Bounds on the spin states of a ligand-centred triangle of ions of spin 1/2, 1 and 1, with an extra electron

The cluster has seven orbitals and 10 electrons, with model parameters in eV:
- ion A: orbital d₁ at ε = 1; U = 4
- ions B and C: orbitals d₁ and d₂ at ε = −1.8; U = 4, J = 0.6
- ligand L: orbitals x and y at ε = −8; U = 4, J = 0.8
Each atom has Σ εᵢnᵢ + U Σ nᵢ↑nᵢ↓, plus Kanamori's (U − 5J/2)nᵢnⱼ − 2J Sᵢ·Sⱼ + J(c†ᵢ↑c†ᵢ↓cⱼ↓cⱼ↑ + h.c.) for each pair of its orbitals. The hopping −t Σσ (c†ᵢσ cⱼσ + h.c.) has t = 1.5 for A(d₁)–L(x); t = −0.75 for B(d₁)–L(x) and C(d₁)–L(x); t = 1.3 for B(d₁)–L(y); t = −1.3 for C(d₁)–L(y).

E(S) is this finite model's lowest energy with total spin S, measured from −12.8 eV, the rounded minimum without hopping. Which spin is lowest, and how much of the Hilbert space does a proof need?

Bounds are rounded outwards (lower ones down, upper ones up, after a tiny safety margin that can shift even round values). Unless stated otherwise, differences and percentages come from the printed numbers.

Write n(s) for an atom with n electrons and spin s. The atomic multiplets used below are
- A: 0(0) at 0; 1(1/2) at 1; 2(0) at 6
- B and C: 1(1/2) at −1.8; 2(1) at −1.4; 2(0) at −0.2 and 1; 3(1/2) at 3.6; 4(0) at 10.8
- L: 2(1) at −14.4; 3(1/2) at −16; 4(0) at −16

Sort the states of spin S into classes by the multiplet on each atom, merging classes that differ by a symmetry of the bond pattern. If a state's parts have lengths xₖ, then ⟨H⟩ ≥ Σ fₖxₖ² − 2Σ τₖₗxₖxₗ, where fₖ is class k's atomic energy and τₖₗ, for l < k, is the norm of the hopping between two classes. So this comparison matrix's lowest eigenvalue bounds E(S) from below. H also conserves the parity of the electron count in each of {A(d₁), B(d₁), C(d₁), L(x), L(y)}, B(d₂) and C(d₂), so each parity sector can have its own matrix, and E(S) is at least the least of their bounds. Numerically a lowest state lies in (odd, odd, even) for S = 0 and 1 and (even, odd, odd) for S = 2. There the matrix has 27 classes for S = 0, 28 classes for S = 1 and five classes for S = 2, of which the table lists the main ones.

class | A B C L | f | τ to earlier rows, S = 0 | τ to earlier rows, S = 1 | τ to earlier rows, S = 2 | x² at the bound, S = 1 | true weight
1 | 1(1/2) 3(1/2) 2(1) 4(0) | 0 | – | – | – | 0.412 | 0.758
2 | 2(0) 2(1) 2(1) 4(0) | 0 | no such state | no such state | – | – | –
3 | 1(1/2) 3(1/2) 2(0) 4(0) | 1.2 | – | – | no such state | 0.087 | 0.015
4 | 2(0) 2(1) 2(0) 4(0) | 1.2 | no such state | – | no such state | 0.051 | 0.022
5 | 1(1/2) 3(1/2) 2(0) 4(0) | 2.4 | – | – | no such state | 0.024 | 0.005
6 | 2(0) 2(1) 2(0) 4(0) | 2.4 | no such state | – | no such state | 0.020 | 0.008
7 | 0(0) 3(1/2) 3(1/2) 4(0) | 4 | – | – | no such state | 0.020 | 0.0008
8 | 2(0) 3(1/2) 1(1/2) 4(0) | 4.6 | – | – | no such state | 0.019 | 0.00004
9 | 1(1/2) 3(1/2) 3(1/2) 3(1/2) | 5 | 1.50 to 1, 1.68 to 3, 1.50 to 5, 2.12 to 7 | 1.50 to 1, 1.68 to 3, 1.50 to 5, 2.12 to 7 | 1.84 to 1 | 0.139 | 0.068
10 | 2(0) 3(1/2) 2(1) 3(1/2) | 5 | 1.50 to 1, 1.84 to 8 | 1.50 to 1, 1.50 to 4, 1.50 to 6, 1.84 to 8 | 1.50 to 1, 2.12 to 2 | 0.111 | 0.075
11 | 2(0) 3(1/2) 2(0) 3(1/2) | 6.2 | 1.50 to 3, 1.06 to 8 | 1.50 to 3, 1.50 to 4, 1.06 to 8 | no such state | 0.025 | 0.004
12 | 1(1/2) 4(0) 2(1) 3(1/2) | 7.2 | 1.50 to 1 | 1.50 to 1 | no such state | 0.030 | 0.032
13 | 2(0) 3(1/2) 2(0) 3(1/2) | 7.4 | 1.50 to 5, 1.06 to 8 | 1.50 to 5, 1.50 to 6, 1.06 to 8 | no such state | 0.008 | 0.001
14 | 2(0) 3(1/2) 3(1/2) 2(1) | 11.6 | 1.50 to 9, 0.750 to 10, 1.84 to 11, 1.30 to 13 | 1.50 to 9, 1.50 to 10, 1.50 to 11, 1.30 to 13 | 1.50 to 9, 2.12 to 10 | 0.012 | 0.005
the rest | … | … | … | … | … | 0.042 | 0.006

With their entries unrounded, the whole matrices' lowest eigenvalues are at least −1.7895, −2.0581 and −1.4083. Next, keep all states below a cut in f. Alone they give an upper bound. Keeping their coupling to the rest, whose own block is replaced by floors from its comparison matrix, gives a lower bound. For S = 1 the cuts keep 9, 27, 79, 129 and 191 of 210 states. The last row is a verified diagonalization, and the others took 0.8 s in all.

method | E(0) | E(1) | E(2)
classes by charge alone | ≥ −2.5631 | ≥ −2.3654 | ≥ −1.6039
classes by multiplet | ≥ −2.2602 | ≥ −2.6781 | ≥ −1.6039
classes by multiplet and parity | ≥ −1.7895 | ≥ −2.0581 | ≥ −1.4083
cut at 1 eV | [−1.790, 0.001] | [−2.059, 0.001] | [−1.261, 0.001]
cut at 3 eV | [−1.790, 0.001] | [−2.059, 0.001] | [−1.261, 0.001]
cut at 6 eV | [−1.396, −0.992] | [−1.515, −1.045] | [−1.1926, −1.1062]
cut at 10 eV | [−1.228, −1.068] | [−1.252, −1.082] | [−1.1926, −1.1062]
cut at 16 eV | [−1.1779, −1.1683] | [−1.2017, −1.1847] | [−1.1926, −1.1925]
all states | [−1.17766, −1.17765] | [−1.20151, −1.20150] | [−1.19252, −1.19251]

For S = 1 the multiplet bound in the sector shown misses the last row's upper end by 0.8566 eV, or 71% of |E(1)|, which measures the gain from hopping. Making the true state's couplings between classes all negative accounts for 0.1% of the unrounded slack; that part is interference around loops of classes. Finer classes needn't help: for S = 1, splitting the charge classes by multiplet lowers the bound. The ground state is a triplet, and the quintet is 8.98 to 9.00 meV higher. Given its upper bound, the rows down to the cut at 16 eV already exclude the other spins shown.

With every hopping scaled, the bound by multiplet and parity and a numerical eigenvector give these brackets.

factor | E(0) | E(1) | E(2) | width/|E(1)|
0.25 | [−0.101, −0.075] | [−0.107, −0.077] | [−0.103, −0.083] | 39%
0.5 | [−0.412, −0.300] | [−0.460, −0.302] | [−0.395, −0.325] | 52%
1.5 | [−4.404, −2.595] | [−4.895, −2.672] | [−2.776, −2.404] | 83%
2 | [−7.505, −5.116] | [−8.199, −4.563] | [−4.337, −3.821] | 80%